Bazley against Temple for masses 1/2, 1 and 200 and charges −3/2, −1 and 3

In the 3D continuum (ħ = 1), three particles with masses 1/2, 1 and 200 and charges −3/2, −1 and 3 have
H = p₁² + p₂²/2 + p₃²/400 + 3/(2r₁₂) − 9/(2r₁₃) − 3/r₂₃.
E is the bottom of the spectrum at zero total momentum.

Final and intermediate bounds are rounded outwards (lower ones down, upper ones up). Gaps come from the printed bounds.

1. Bazley's projection. Dropping p₃²/400 leaves the masses 1/2 and 1 around a fixed centre. Without 3/(2r₁₂) the ground state is exp(−9r₁₃/4 − 3r₂₃), at −81/16 − 9/2 = −153/16, and the next level is 27/8 higher. That alone gives E ≥ −9.563. The bare ground state has ⟨r₁₂⟩ = 3/(9/2) + 3/6 − (3·(9/4)² + 7·(9/4)·3 + 3·3²)/(2·(21/4)³) ≤ 0.8577, so by Cauchy–Schwarz 3/(2r₁₂) is at least (3/2)/0.8577 times its projector. That lifts this one state and leaves the next level where it is.
E ≥ −153/16 + min((3/2)/0.8577, 27/8) ≥ −7.814. It also shows that H's second level is at least −6.188.

2. Unscreened exponents. For ψ = exp(−2.24r₁₃ − 2.99r₂₃),
Hψ/ψ = −9.52254425 − 0.0088/r₁₃ + 0.00495/r₂₃ + 3/(2r₁₂) − 0.033488·cos θ, with θ the angle at 3.
1/r₁₃ has mean and standard deviation 2.24, and 1/r₂₃ has 2.99; cos θ has mean 0 and variance 1/3. These are independent. Particle 2's cloud has the potential 1/r − (2.99 + 1/r)e^(−5.98r), and ⟨1/r₁₂²⟩ = ∫k dk/((1 + k²/20.0704)(1 + k²/35.7604))².
⟨1/r₁₂⟩ = 2.24·2.99·(2.24² + 3·2.24·2.99 + 2.99²)/5.23³ ≈ 1.594181
⟨1/r₁₂²⟩ = 2·6.6976²·13.9577/3.9225² − 8·6.6976⁴·ln(2.99/2.24)/3.9225³ ≈ 4.355205, so Var(1/r₁₂) ≈ 1.8138
⟨1/(r₁₂r₁₃)⟩ = 2.24²·2.99·8.22/5.23² ≈ 4.508537, so their covariance is about 0.93757
⟨1/(r₁₂r₂₃)⟩ = 2.99²·2.24·7.47/5.23² ≈ 5.468996, so their covariance is about 0.70239
⟨cos θ/r₁₂⟩ = 6.6976²/5.23³ ≈ 0.31357
H's mean is −9.52254425 − 0.0088·2.24 + 0.00495·2.99 + (3/2)·1.594181, between −7.137 and −7.136, so E ≤ −7.136. Its variance, about (0.0088·2.24)² + (0.00495·2.99)² + 0.033488²/3 + (9/4)·1.8138 − 0.0264·0.93757 + 0.01485·0.70239 − 0.100464·0.31357, is at most 4.037.
Temple's inequality, mean − variance/(second level − mean), gives E ≥ −7.137 − 4.037/(7.136 − 6.188) ≥ −11.396.

3. Screened exponents. For ψ = exp(−1.9r₁₃ − 2.7r₂₃),
Hψ/ψ = −7.28225 − 0.6905/r₁₃ − 0.2865/r₂₃ + 3/(2r₁₂) − 0.02565·cos θ.
1/r₁₃ has mean and standard deviation 1.9, and 1/r₂₃ has 2.7.
⟨1/r₁₂⟩ = 1.9·2.7·(1.9² + 3·1.9·2.7 + 2.7²)/4.6³ ≈ 1.38559
⟨1/r₁₂²⟩ = 2·5.13²·10.9/3.68² − 8·5.13⁴·ln(2.7/1.9)/3.68³ ≈ 3.29641, so Var(1/r₁₂) ≈ 1.3766
⟨1/(r₁₂r₁₃)⟩ = 1.9²·2.7·7.3/4.6² ≈ 3.36262, so their covariance is about 0.73000
⟨1/(r₁₂r₂₃)⟩ = 2.7²·1.9·6.5/4.6² ≈ 4.25480, so their covariance is about 0.51371
⟨cos θ/r₁₂⟩ = 5.13²/4.6³ ≈ 0.27037
H's mean is −7.28225 − 0.6905·1.9 − 0.2865·2.7 + (3/2)·1.38559, between −7.290 and −7.289, so E ≤ −7.289. Its variance, about (0.6905·1.9)² + (0.2865·2.7)² + 0.02565²/3 + (9/4)·1.3766 − 2.0715·0.73000 − 0.8595·0.51371 − 0.07695·0.27037, is at most 3.443.
Temple's inequality gives E ≥ −7.290 − 3.443/(7.289 − 6.188) ≥ −10.418.

4. Retuned exponents, aimed at Temple's bound. For ψ = exp(−2.02r₁₃ − 2.8r₂₃),
Hψ/ψ = −8.030201 − 0.4499/r₁₃ − 0.186/r₂₃ + 3/(2r₁₂) − 0.02828·cos θ.
1/r₁₃ has mean and standard deviation 2.02, and 1/r₂₃ has 2.8.
⟨1/r₁₂⟩ = 2.02·2.8·(2.02² + 3·2.02·2.8 + 2.8²)/4.82³ ≈ 1.459123
⟨1/r₁₂²⟩ = 2·5.656²·11.9204/3.7596² − 8·5.656⁴·ln(2.8/2.02)/3.7596³ ≈ 3.652618, so Var(1/r₁₂) ≈ 1.5236
⟨1/(r₁₂r₁₃)⟩ = 2.02²·2.8·7.62/4.82² ≈ 3.747328, so their covariance is about 0.79990
⟨1/(r₁₂r₂₃)⟩ = 2.8²·2.02·6.84/4.82² ≈ 4.662614, so their covariance is about 0.57707
⟨cos θ/r₁₂⟩ = 5.656²/4.82³ ≈ 0.28568
H's mean is −8.030201 − 0.4499·2.02 − 0.186·2.8 + (3/2)·1.459123, between −7.272 and −7.271, so E ≤ −7.271. Its variance, about (0.4499·2.02)² + (0.186·2.8)² + 0.02828²/3 + (9/4)·1.5236 − 1.3497·0.79990 − 0.558·0.57707 − 0.08484·0.28568, is at most 3.100.
Temple's inequality gives E ≥ −7.272 − 3.100/(7.271 − 6.188) ≥ −10.135.

Result: −7.814 ≤ E ≤ −7.289. Relative to the trial state's total binding, 7.289, the gaps are 31.2% (no repulsion), 7.2% (Bazley), 56.3% (Temple, unscreened exponents), 42.9% (Temple, screened exponents) and 39.0% (Temple, retuned exponents). A large basis gives −7.370 (uncertified), 0.444 above the lower bound and 0.081 below the upper. By Eckart's inequality, the ground state's weight in exp(−1.9r₁₃ − 2.7r₂₃) is at least (7.289 − 6.188)/(7.814 − 6.188) ≥ 0.67.